Three-spin clusters in a Heisenberg magnet on a graph of six sites and seven bonds

Site i has spin sᵢ and spin vector Sᵢ (ħ = 1). Enclose the lowest eigenvalue E₀ of
  (a) H = S₁·S₂ + S₁·S₃ + S₂·S₃ + S₃·S₄ + S₃·S₅ + S₃·S₆ + S₅·S₆, with all spins 1/2
  (b) H = 2S₁·S₂ + S₁·S₃ + S₂·S₃ + S₃·S₄ + S₃·S₅ + S₃·S₆ + 2S₅·S₆, with all spins 1/2
  (c) H = 4S₁·S₂ + S₁·S₃ + S₂·S₃ + 3S₃·S₄ + S₃·S₅ + S₃·S₆ + 4S₅·S₆, with all spins 1/2
  (d) H = 3S₁·S₂ + 2S₁·S₃ + 2S₂·S₃ + 4S₃·S₄ + 2S₃·S₅ + 2S₃·S₆ + 3S₅·S₆, with all spins 1/2

(a) Giving each term its own lowest eigenvalue, E₀ ≥ −21/4. On the doublets of three spins ½, the swaps 2Sᵢ·Sⱼ + ½ act as reflections in mirrors 60° apart. So a cluster with couplings u, v, w has the levels −(u + v + w)/4 ± R/2, with R² = u² + v² + w² − uv − uw − vw, and a quartet at (u + v + w)/4. Split H into these parts:
  S₃·S₄ ≥ −3/4
  S₁·S₂ + S₁·S₃ + S₂·S₃ has R² = 1 + 1 + 1 − 1 − 1 − 1 = 0, minimum −3/4
  S₃·S₅ + S₃·S₆ + S₅·S₆ has R² = 0, minimum −3/4
So E₀ ≥ −9/4 = −2.25.

For an upper bound, take the state with
  the singlets S₁·S₂ = S₃·S₄ = S₅·S₆ = −3/4
A bond between separate factors of the state gives ⟨Sᵢᶻ⟩⟨Sⱼᶻ⟩. This gives ⟨H⟩ = −3/4 − 3/4 − 3/4 = −9/4 = −2.25. The bounds meet, so E₀ = −9/4 = −2.25.

(b) Term by term, E₀ ≥ −27/4. Split H into these parts:
  S₁·S₂ ≥ −3/4
  S₃·S₄ ≥ −3/4
  S₅·S₆ ≥ −3/4
  S₁·S₂ + S₁·S₃ + S₂·S₃ has R² = 0, minimum −3/4
  S₃·S₅ + S₃·S₆ + S₅·S₆ has R² = 0, minimum −3/4
The shared terms add up: 1 + 1 = 2 for S₁·S₂, S₅·S₆. So E₀ ≥ −15/4 = −3.75.

For an upper bound, take the state with
  the singlets S₁·S₂ = S₃·S₄ = S₅·S₆ = −3/4
This gives ⟨H⟩ = 2·(−3/4) − 3/4 + 2·(−3/4) = −15/4 = −3.75. The bounds meet, so E₀ = −15/4 = −3.75.

(c) Term by term, E₀ ≥ −45/4. Split H into these parts:
  3S₁·S₂ ≥ −9/4
  3S₃·S₄ ≥ −9/4
  3S₅·S₆ ≥ −9/4
  S₁·S₂ + S₁·S₃ + S₂·S₃ has R² = 0, minimum −3/4
  S₃·S₅ + S₃·S₆ + S₅·S₆ has R² = 0, minimum −3/4
Here 3 + 1 = 4 for S₁·S₂, S₅·S₆. So E₀ ≥ −33/4 = −8.25.

For an upper bound, take the state with
  the singlets S₁·S₂ = S₃·S₄ = S₅·S₆ = −3/4
This gives ⟨H⟩ = 4·(−3/4) + 3·(−3/4) + 4·(−3/4) = −33/4 = −8.25. The bounds meet, so E₀ = −33/4 = −8.25.

(d) Term by term, E₀ ≥ −27/2. Split H into these parts:
  S₁·S₂ ≥ −3/4
  4S₃·S₄ ≥ −3
  S₅·S₆ ≥ −3/4
  2S₁·S₂ + 2S₁·S₃ + 2S₂·S₃ has R² = 4 + 4 + 4 − 4 − 4 − 4 = 0, minimum −3/2
  2S₃·S₅ + 2S₃·S₆ + 2S₅·S₆ has R² = 0, minimum −3/2
Here 1 + 2 = 3 for S₁·S₂, S₅·S₆. So E₀ ≥ −15/2 = −7.5.

For an upper bound, take the state with
  the singlets S₁·S₂ = S₃·S₄ = S₅·S₆ = −3/4
This gives ⟨H⟩ = 3·(−3/4) + 4·(−3/4) + 3·(−3/4) = −15/2 = −7.5. The bounds meet, so E₀ = −15/2 = −7.5.